Certifying the spin gap of a C₇H₇ radical with one triangle in the Pariser–Parr–Pople model

The molecule is C₇H₇, with the SMILES [CH2]C(=C)C=C1C=C1. Its seven carbons, numbered in that order, have one π orbital each, and the seven bonds are 1–2–3, 4–5–6–7, 2–4 and 5–7. The Hamiltonian is H = −t Σ hᵢⱼ + U Σ nᵢ↑nᵢ↓ + Σ Vᵢⱼ(nᵢ − 1)(nⱼ − 1), where hᵢⱼ = Σσ (c†ᵢσ cⱼσ + h.c.) hops along a bond. Here t = 2.4 eV and U = 8 eV. The geometry is idealized as flat, with bonds of 1.4 Å, regular rings, radial bonds from the rings and 120° angles in the chains; 1–2–4–5 and 2–4–5–7 are trans. The last sum has each pair of atoms once. At r Å apart, Vᵢⱼ is the screened form U/(2√(1 + 0.6117r²)) rounded to 0.01 eV, which at the shortest distances gives 2.70 eV at 1.40 Å, 1.87 eV at 2.42 Å and 1.71 eV at 2.70 Å.

For seven π electrons in this finite lattice model, E(S) is the lowest energy with total spin S. Which spin lies lowest, and by how much?

Bounds are rounded outwards (lower ones down, upper ones up, after a tiny safety margin that can shift even round values). Gaps and percentages come from the rounded numbers.

The Hückel levels are −5.408, −3.948, −0.558, 0, 2.400, 2.888 and 4.626 eV, so seven free electrons leave an open shell, with one in the orbital at 0 eV. That level is spanned by |1⟩ − |3⟩. The odd ring on atoms 5, 6 and 7 puts the graph outside Lieb's theorem.

S | multiplets | free electrons | E(S) ≤ (numerical eigenvector)
1/2 | 784 | −19.83 | −12.229
3/2 | 392 | −16.87 | −10.783
5/2 | 48 | −10.03 | −6.067
7/2 | 1 | 0.00 | 0.001

The trial states suggest Δ = E(3/2) − E(1/2) ≈ 1.446 eV, but a positive lower bound on Δ needs a lower bound on E(3/2) above −12.229 eV. We minimize ⟨H⟩ over moments for which ⟨A†B⟩ is a positive semidefinite matrix, and verify the dual solution in interval arithmetic. The sector enters as ⟨A†Z⟩ = 0 for Z = Σnᵢ − 7 and the total Sᶻ − S and S⁺, which annihilate a multiplet's top state. Rung 0 draws A and B from 1, cᵢσ, nᵢ, nᵢ↑nᵢ↓, cᵢ↑cᵢ↓ and the spins Sᵢ, and each later rung adds a family, all together with adjoints, spin-rotated images and i ↔ j.

rung | added | moments | seconds | E(1/2) ≥ | E(3/2) ≥ | Δ ≥ | Δ ≤
0 | – | 294 and 294 | 0.3 | −18.809 | −16.645 | −4.416 | 8.026
1 | nᵢ↓cᵢ↑ on the 7 atoms | 420 and 420 | 0.4 | −13.637 | −11.627 | 0.602 | 2.854
2 | c†c and cc on all 21 pairs (the D, Q and G conditions) | 2100 and 2100 | 39 | −12.368 | −10.820 | 1.409 | 1.585
3 | Sᶻᵢcⱼ↑ + S⁻ᵢcⱼ↓ on the 7 bonds | 2384 and 2384 | 48 | −12.328 | −10.815 | 1.414 | 1.545
4 | nᵢcⱼ↑ on the 7 bonds | 2888 and 2888 | 56 | −12.307 | −10.809 | 1.420 | 1.524
5 | c†ⱼ↓cᵢ↑cᵢ↓ on the 7 bonds | 3574 and 3574 | 79 | −12.277 | −10.802 | 1.427 | 1.494

Rung 1 is the first to prove Δ > 0, and the last bracket is 4.6% as wide as the expected gap. For the other spins, rung 0 without the condition on S⁺ gives E(S) ≥ −9.601 eV for all S ≥ 5/2. So the ground state is a doublet, and these bounds put every other spin at least 1.427 eV higher. Here the sectors are small enough for verified Cholesky factorizations of H − E. With the numerical eigenvectors they give −12.2291 ≤ E(1/2) ≤ −12.2290 eV and −10.7837 ≤ E(3/2) ≤ −10.7836 eV, so 1.4453 ≤ Δ ≤ 1.4455 eV. The differences of each rung's two lower bounds, 2.010, 1.548, 1.513, 1.498 and 1.475 eV from rung 1 on, are only estimates. At rung 2, a rotation-invariant mixture with only ⟨S²⟩ ≥ 15/4 has 854 moments and gives E(3/2) ≥ −11.172 eV, a loss of 0.352 eV. Keeping Sᶻ = 3/2 but dropping the condition on S⁺ gives −10.821 eV, a loss of 0.001 eV.

Some uncertified moments at rung 5, beside the trial states', are:

moment | S = 1/2, optimum | S = 1/2, trial | S = 3/2, optimum | S = 3/2, trial
⟨Sᶻ₁⟩ | 0.297 | 0.298 | 0.358 | 0.358
⟨Sᶻ₂⟩ | −0.073 | −0.074 | −0.107 | −0.110
⟨Sᶻ₃⟩ | 0.291 | 0.292 | 0.357 | 0.357
⟨Sᶻ₄⟩ | 0.023 | 0.025 | 0.296 | 0.300
⟨Sᶻ₅⟩ | −0.033 | −0.032 | −0.091 | −0.093
⟨Sᶻ₆⟩ | −0.002 | −0.004 | 0.343 | 0.344
⟨Sᶻ₇⟩ | −0.002 | −0.004 | 0.344 | 0.345
⟨h₁₂⟩ | 1.158 | 1.164 | 1.091 | 1.095
⟨h₂₃⟩ | 1.169 | 1.176 | 1.094 | 1.099
⟨h₂₄⟩ | 0.771 | 0.750 | 0.951 | 0.946
⟨h₄₅⟩ | 1.491 | 1.510 | 0.914 | 0.909
⟨h₅₆⟩ | 0.637 | 0.628 | 1.111 | 1.116
⟨h₅₇⟩ | 0.637 | 0.628 | 1.106 | 1.113
⟨h₆₇⟩ | 1.593 | 1.616 | 0.181 | 0.177
electrons per orbital at −3.948 | 1.916 | 1.915 | 1.899 | 1.900
electrons per orbital at −0.558 | 1.764 | 1.776 | 1.000 | 0.999
electrons per orbital at 0.000 | 1.000 | 1.000 | 1.000 | 1.000
electrons per orbital at 2.400 | 0.105 | 0.093 | 0.997 | 1.000
electrons per orbital at 2.888 | 0.196 | 0.198 | 0.111 | 0.107

For the plain Hubbard model on the same graph, in units of t, the first rungs give these lower bounds on Δ.

model | E(1/2) ≤ | E(3/2) ≤ | difference | rung 1 | rung 2 | rung 3
Hubbard, U = 1t | −6.700 | −5.778 | 0.922 | 0.868 | 0.919 | 0.919
Hubbard, U = 2t | −5.414 | −4.737 | 0.677 | 0.491 | 0.665 | 0.667
Hubbard, U = 4t | −3.651 | −3.267 | 0.384 | −0.019 | 0.340 | 0.353